Staging in an intercalation compound, with V₁, V₂, V₃, V₄ and μ

Each gallery of an infinite layered host is empty or full, n = 0 or 1. The energy is the sum over i of w = V₁nᵢ₋₁nᵢ + V₂nᵢ₋₂nᵢ + V₃nᵢ₋₃nᵢ + V₄nᵢ₋₄nᵢ − μnᵢ. Bound the least energy per gallery, E₀, over all sequences, for (V₁, V₂, V₃, V₄, μ) = (2, 2, 1, −2, 2), (−2, 3, 2, 2, 8) and (3, 2, −2, 1, 9).

A sequence is a walk v → v′ on 16 states, the last four symbols, and w(x) is the cost of appending x. For any function u, u(v′) − u(v) telescopes, so E₀ ≥ min [w + u(v′) − u(v)] over all steps. Any cycle's mean cost is an upper bound, and the best u reaches the minimum mean cycle.

For (2, 2, 1, −2, 2), no step is cheaper than appending 1 to 1000, so E₀ ≥ −2 − 2 = −4. Howard's policy iteration chooses one step p from each state, at first the cheapest. It keeps the best cycle, reroutes the states that miss it, and solves u(v) = w − (cycle mean) + u(v′) along p. The next round takes the steps of least w + u(v′). The table gives each round's p, after rerouting, and its u.

v | w(0) | w(1) | p₁ | u₁ | p₂ | u₂
0000 | 0 | −2 | 1 | 5/4 | 1 | 1/2
0001 | 0 | 0 | 0 | 2 | 1 | 5/4
0010 | 0 | 0 | 0 | 3/4 | 0 | 3/4
0011 | 0 | 2 | 0 | 0 | 0 | 0
0100 | 0 | −1 | 1 | −1/2 | 1 | −1/2
0101 | 0 | 1 | 0 | 2 | 0 | 2
0110 | 0 | 1 | 0 | −5/4 | 0 | −5/4
0111 | 0 | 3 | 0 | 7/4 | 0 | 0
1000 | 0 | −4 | 1 | −3/4 | 1 | −3/2
1001 | 0 | −2 | 1 | −3/4 | 1 | −3/4
1010 | 0 | −2 | 0 | 3/4 | 0 | 3/4
1011 | 0 | 0 | 0 | 0 | 0 | 0
1100 | 0 | −3 | 1 | −5/2 | 1 | −5/2
1101 | 0 | −1 | 1 | 1/4 | 1 | 1/4
1110 | 0 | −1 | 1 | 1/2 | 0 | −5/4
1111 | 0 | 1 | 0 | 7/4 | 0 | 0

Gaps are relative to the full range of the energy per gallery, from the minimum to the maximum mean cycle, 9/4.
Round 1: repeating (0011) gives E₀ ≤ −5/4. The worst step, 1110 → 1100, gives E₀ ≥ −5/2 − 1/2 = −3, a gap of 78%.
Round 2: repeating (0011) gives E₀ ≤ −5/4. Take u = u₂. Then no excess Δ = w + u(v′) − u(v) + 5/4 is negative:

v | u | Δ(0) | Δ(1)
0000 | 1/2 | 5/4 | 0
0001 | 5/4 | 3/4 | 0
0010 | 3/4 | 0 | 5/2
0011 | 0 | 0 | 13/4
0100 | −1/2 | 1/4 | 0
0101 | 2 | 0 | 1/4
0110 | −5/4 | 0 | 15/4
0111 | 0 | 0 | 17/4
1000 | −3/2 | 13/4 | 0
1001 | −3/4 | 11/4 | 0
1010 | 3/4 | 0 | 1/2
1011 | 0 | 0 | 5/4
1100 | −5/2 | 9/4 | 0
1101 | 1/4 | 7/4 | 0
1110 | −5/4 | 0 | 7/4
1111 | 0 | 0 | 9/4

Δ vanishes along 0011 → 0110 → 1100 → 1001 → 0011, which repeats (0011), with spacings 3 and 1, so E₀ = (V₁ + V₃ + 2V₄ − 2μ)/4 = −5/4. No other cycle ties. A cheapest fault, …(0011) 00011 (0011)…, pays 9/4 on 1100 → 1000. Now vary μ alone. As E₀ is concave, certificates at the crossings and limits (not shown) prove the whole table.

a ground state | E₀ | range
(0) | 0 | μ ≤ −2
(0001) | (−2 − μ)/4 | −2 ≤ μ ≤ 1
(0011) | (−1 − 2μ)/4 | 1 ≤ μ ≤ 5
(0111) | (4 − 3μ)/4 | 5 ≤ μ ≤ 8
(1) | 3 − μ | μ ≥ 8

For (−2, 3, 2, 2, 8), no step is cheaper than appending 1 to 0001, so E₀ ≥ −2 − 8 = −10.

v | w(0) | w(1) | p₁ | u₁ | p₂ | u₂
0000 | 0 | −8 | 1 | −18 | 1 | −4
0001 | 0 | −10 | 1 | −13 | 1 | 0
0010 | 0 | −5 | 1 | −11 | 1 | 3
0011 | 0 | −7 | 1 | −6 | 1 | 6
0100 | 0 | −6 | 1 | −14 | 1 | 0
0101 | 0 | −8 | 1 | −9 | 1 | 4
0110 | 0 | −3 | 1 | −7 | 0 | 6
0111 | 0 | −5 | 1 | −2 | 1 | 9
1000 | 0 | −6 | 1 | −16 | 1 | −2
1001 | 0 | −8 | 1 | −11 | 1 | 2
1010 | 0 | −3 | 1 | −9 | 0 | 4
1011 | 0 | −5 | 1 | −4 | 1 | 8
1100 | 0 | −4 | 1 | −12 | 0 | 2
1101 | 0 | −6 | 1 | −7 | 1 | 6
1110 | 0 | −1 | 1 | −5 | 0 | 6
1111 | 0 | −3 | 1 | 0 | 0 | 10

Gaps are relative to the full range, 4.
Round 1: repeating (1) gives E₀ ≤ −3. The worst step, 1110 → 1100, gives E₀ ≥ −12 + 5 = −7, a gap of 100%.
Round 2: repeating (1110001) gives E₀ ≤ −4. Take u = u₂. Then no excess Δ = w + u(v′) − u(v) + 4 is negative:

v | u | Δ(0) | Δ(1)
0000 | −4 | 4 | 0
0001 | 0 | 7 | 0
0010 | 3 | 1 | 0
0011 | 6 | 4 | 0
0100 | 0 | 2 | 0
0101 | 4 | 4 | 0
0110 | 6 | 0 | 1
0111 | 9 | 1 | 0
1000 | −2 | 2 | 0
1001 | 2 | 5 | 0
1010 | 4 | 0 | 1
1011 | 8 | 2 | 0
1100 | 2 | 0 | 0
1101 | 6 | 2 | 0
1110 | 6 | 0 | 3
1111 | 10 | 0 | 1

Δ vanishes along 1111 → 1110 → 1100 → 1001 → 0011 → 0111 → 1111, which repeats (001111), with spacings 3, 1, 1 and 1, so E₀ = (3V₁ + 2V₂ + 2V₃ + 2V₄ − 4μ)/6 = −4. Other cycles, such as (0001111), have no excess either. In all, 9 steps on 8 states lie on such cycles. The largest eigenvalue of their adjacency matrix is the root 1.1128 of x⁷ − x − 1, whose logarithm, 0.107, is the residual entropy per gallery. Now vary μ alone.

a ground state | E₀ | range
(0) | 0 | μ ≤ −1
(000011) | (−1 − μ)/3 | −1 ≤ μ ≤ 2
(0000111) | (−1 − 3μ)/7 | 2 ≤ μ ≤ 13/3
(000111) | (1 − 3μ)/6 | 13/3 ≤ μ ≤ 17/3
(0001111) | (4 − 4μ)/7 | 17/3 ≤ μ ≤ 8
(001111) | (4 − 2μ)/3 | 8 ≤ μ ≤ 11
(1) | 5 − μ | μ ≥ 11

For (3, 2, −2, 1, 9), no step is cheaper than appending 1 to 0100, so E₀ ≥ −2 − 9 = −11.

v | w(0) | w(1) | p₁ | u₁ | p₂ | u₂ | p₃ | u₃
0000 | 0 | −9 | 1 | −5 | 1 | 1 | 1 | 1
0001 | 0 | −6 | 1 | −1 | 1 | 14/3 | 1 | 14/3
0010 | 0 | −7 | 1 | −4 | 1 | 1 | 1 | 1
0011 | 0 | −4 | 1 | 0 | 0 | 16/3 | 0 | 16/3
0100 | 0 | −11 | 1 | −6 | 1 | 0 | 1 | 0
0101 | 0 | −8 | 1 | −2 | 1 | 8/3 | 1 | 8/3
0110 | 0 | −9 | 1 | −5 | 1 | 0 | 1 | 0
0111 | 0 | −6 | 1 | −1 | 0 | 19/3 | 1 | 17/3
1000 | 0 | −8 | 1 | −4 | 1 | 2 | 1 | 2
1001 | 0 | −5 | 1 | 0 | 1 | 17/3 | 1 | 17/3
1010 | 0 | −6 | 1 | −3 | 1 | 2 | 1 | 2
1011 | 0 | −3 | 1 | 1 | 0 | 16/3 | 0 | 16/3
1100 | 0 | −10 | 1 | −5 | 1 | 1 | 1 | 1
1101 | 0 | −7 | 1 | −1 | 1 | 11/3 | 1 | 11/3
1110 | 0 | −8 | 1 | −4 | 1 | 1 | 1 | 1
1111 | 0 | −5 | 1 | 0 | 0 | 19/3 | 0 | 19/3

Gaps are relative to the full range, 16/3.
Round 1: repeating (1) gives E₀ ≤ −5. The worst step, 1011 → 0110, gives E₀ ≥ −5 − 1 = −6, a gap of 19%.
Round 2: repeating (110) gives E₀ ≤ −16/3. The worst step, 0111 → 1111, gives E₀ ≥ −6 + 19/3 − 19/3 = −6, a gap of 13%.
Round 3: repeating (110) gives E₀ ≤ −16/3. Take u = u₃. Then no excess Δ = w + u(v′) − u(v) + 16/3 is negative:

v | u | Δ(0) | Δ(1)
0000 | 1 | 16/3 | 0
0001 | 14/3 | 5/3 | 0
0010 | 1 | 13/3 | 0
0011 | 16/3 | 0 | 5/3
0100 | 0 | 22/3 | 0
0101 | 8/3 | 14/3 | 0
0110 | 0 | 19/3 | 0
0111 | 17/3 | 2/3 | 0
1000 | 2 | 13/3 | 0
1001 | 17/3 | 2/3 | 0
1010 | 2 | 10/3 | 0
1011 | 16/3 | 0 | 8/3
1100 | 1 | 19/3 | 0
1101 | 11/3 | 11/3 | 0
1110 | 1 | 16/3 | 0
1111 | 19/3 | 0 | 1/3

Δ vanishes along 1011 → 0110 → 1101 → 1011, which repeats (011), with spacings 2 and 1, so E₀ = (V₁ + V₂ + 2V₃ + V₄ − 2μ)/3 = −16/3. No other cycle ties. A cheapest fault, …(011) 11011 (011)…, pays 8/3 on 1011 → 0111. Now vary μ alone.

a ground state | E₀ | range
(0) | 0 | μ ≤ −2
(001) | (−2 − μ)/3 | −2 ≤ μ ≤ 4
(011) | (2 − 2μ)/3 | 4 ≤ μ ≤ 10
(1) | 4 − μ | μ ≥ 10